A band-filling lower bound for the infinite-U Hubbard model on the breathing kagome lattice at n = 1/2

Spin-½ electrons move on an infinite two-dimensional lattice with sites A, B and C in each cell, and the operators c are projected so that no site is doubly occupied. Each cell's bonds, with the far end's cell offset in brackets, are of two types:
  α (up triangles): A–B, A–C, B–C, with t = 1
  β (down triangles): B–A(1,0), C–A(0,1), B–C(1,−1), with t = 0.8
Each site has four bonds.

  H = −Σ_bonds t T_ij,

with T_ij = Σ_σ (c†_iσ c_jσ + h.c.) and n_i = n_i↑ + n_i↓. There are n = 1/2 electrons per site, or 3/2 per cell, and e is the ground-state energy per site. How well does Pauli's principle for the projected operators bound e?

Bounds are rounded outwards (lower ones down, upper ones up), and a tiny safety margin can shift even round values. Gaps and percentages come from the printed numbers.

All sites are equivalent, so a ground state averaged over lattice symmetries and spin rotations has ⟨n_iσ⟩ = 1/4. The projected operators obey {c_iσ, c†_jσ} = δ_ij (1 − n_i,−σ), so a level ε of the hopping matrix holds at most 3/4 of an electron of each spin. For any μ,
  e ≥ 0.5μ + 2 avg f(ε), with f = min(0, τ) and τ = (3/4)(ε − μ),
where avg is the mean over the levels.

At wave vector k the levels solve ε³ − (4.92 + 1.6 cos k₁ + 1.6 cos k₂ + 1.6 cos(k₁ − k₂))ε + 3.024 + 2.88 cos k₁ + 2.88 cos k₂ + 2.88 cos(k₁ − k₂) = 0. Let w sum the products of t over the walks of j steps from A to each site. By j:
    1: 1 on B, C; 0.8 on B(−1,0), C(0,−1). Σw² = 3.28.
    2: 3.28 on A; 1 on B, C; 0.8 on A(−1,0), C(−1,0), B(−1,1), A(0,−1), B(0,−1), A(0,1), C(1,−1), A(1,0); 0.64 on B(−1,0), C(0,−1). Σw² = 18.6976.
    3: 5.56 on B, C; 4.736 on B(−1,0), C(0,−1); 3.024 on A; 1.44 on 10 sites; 0.8 on 6 sites; 0.64 on 6 sites. Σw² ≈ 142.86.
    4: 18.6976 on A; 10.888 on B, C; 9.088 on B(−1,0), C(0,−1); 7.84 on 4 sites; 7.2 on 4 sites; 3.904 on A(−1,1), A(1,−1); 2.88 on 4 sites; 2.304 on 4 sites; 2.24 on C(0,1), B(1,0); 1.664 on B(−2,0), C(0,−2); 1.28 on A(−1,−1), A(1,1); 0.64 on 16 sites. Σw² ≈ 1315.4.
The moment M_j = avg ε^j is (−1)^j w at the start, and M_2j = Σw². These and longer walks give M_1 = 0, M_2 = 3.28, M_3 = −3.024, M_4 = 18.6976, M_5 = −36.3168, M_6 ≈ 142.86, M_7 ≈ −382.40 and M_8 ≈ 1315.4. Numbers marked ≈ are rounded from exact fractions, which the later steps use.

A site's |t| add up to 3.6, so x = ε/3.6 lies in [−1, 1], and any polynomial p(x) ≤ f there gives a bound. It suffices that p ≤ 0 and p ≤ τ, which exact root isolation confirms. The mean of x^j is M_j/3.6^j, shown rounded where it is long.
  μ = −0.6: τ = 0.75ε + 0.45, p = −1.272x² + 0.926x − 0.169, and −0.3 + 2(−0.169 − 1.272 × 41/162) gives e ≥ −1.2819.
  μ = −0.6: τ = 0.75ε + 0.45, p = 0.547x⁴ + 0.301x³ − 1.558x² + 0.832x − 0.123, and −0.3 + 2(−0.123 − 1.558 × 41/162 + 0.301 × (−7/108) + 0.547 × 0.11132) gives e ≥ −1.2519.
  μ = −0.8: τ = 0.75ε + 0.6, p = −3.155x⁶ − 4.047x⁵ + 2.128x⁴ + 3.106x³ − 1.805x² + 0.228x − 0.009, and −0.4 + 2(−0.009 − 1.805 × 41/162 + 3.106 × (−7/108) + 2.128 × 0.11132 − 4.047 × (−0.060061) − 3.155 × 0.065631) gives e ≥ −1.1885.
For the last, with each entry rounded from its exact value:
ε | τ | f | p
−3.6 | −2.100 | −2.100 | −2.128
−2.7 | −1.425 | −1.425 | −1.433
−1.8 | −0.750 | −0.750 | −0.752
−0.9 | −0.075 | −0.075 | −0.216
0 | 0.600 | 0 | −0.009
0.9 | 1.275 | 0 | −0.013
1.8 | 1.950 | 0 | −0.001
2.7 | 2.625 | 0 | −0.392
3.6 | 3.300 | 0 | −3.554

Upper bounds come from trial states. Uncorrelated sites, filled at random, have energy 0. A Fermi sea with one fixed spin direction on each site (a net spin of 0.25 per site) gives e ≤ −0.7798. Separate strips holding 8/9 of the bonds, in matrix-product states of bond dimension 120, give e ≤ −0.8266. A gap is the distance from a lower bound to −0.8266, relative to the energy 0.8266 gained over the uncorrelated sites.

Higher degrees use longer walks:
highest degree allowed | μ | lower bound | gap | seconds
2 | −0.6 | −1.2819 | 55% | 0.1
4 | −0.6 | −1.2519 | 51% | <0.1
6 | −0.8 | −1.1885 | 44% | <0.1
8 | −0.79 | −1.1847 | 43% | 0.1
12 | −0.84 | −1.1776 | 42% | 0.2
16 | −0.86 | −1.1759 | 42% | 0.2
24 | −0.91 | −1.1750 | 42% | 0.4

Without the projection, the degree-24 bound on the free band is −1.3034, a gap of 58%. The table's last row closes 27% of that.

Anderson's bound instead spreads one cell of H − μN over equivalent terms of an operator h on the sites A01 B01 C01 A10 C10 A11, numbered from 1, and takes its lowest level over all particle numbers. Sites are named by position, so B10 is site B of cell (1,0). The best weights, at μ = 0.41, round to
  h = −2.62(T_12 + T_23)/2 − 0.2 T_13 − 0.18 T_45 − 1.29 T_25 − 0.95 T_26 − 0.16 T_56 − 0.52(n_1 + n_3)/2 − 0.25 n_2 + 0.03 n_4 − 0.15 n_5 − 0.34 n_6.
With 0, 1, 2, … electrons the lowest levels are about 0.00, −2.79, −3.71, −3.770, −3.769, −3.53, −1.23. The proved minimum gives e ≥ [−3.7702 + 0.41 × 1.5]/3 ≥ −1.0518. A separate certificate, not shown, has less rounded coefficients, and its own minimum over all particle numbers gives −1.0517.
Below, n varies, and new upper bounds are from mean-field states.
n | no projection | degree 24 | cluster | upper bound
1/8 | −0.4154 | −0.4131 | −0.4501 | −0.3803
1/4 | −0.7640 | −0.7462 | −0.8034 | −0.6483
1/2 | −1.3034 | −1.1750 | −1.0517 | −0.8266
3/4 | −1.5986 | −0.8760 | −0.7822 | −0.4499
7/8 | −1.6005 | −0.4533 | −0.4501 | −0.2249
The cluster beats the degree-24 bound at n = 1/2, 3/4 and 7/8.

Result: −1.0517 ≤ e ≤ −0.8266, a gap of 27%. The lower bound comes from the separate certificate for the cluster. The best mean-field energy found, −0.7798, is too high by 0.0468 to 0.2719.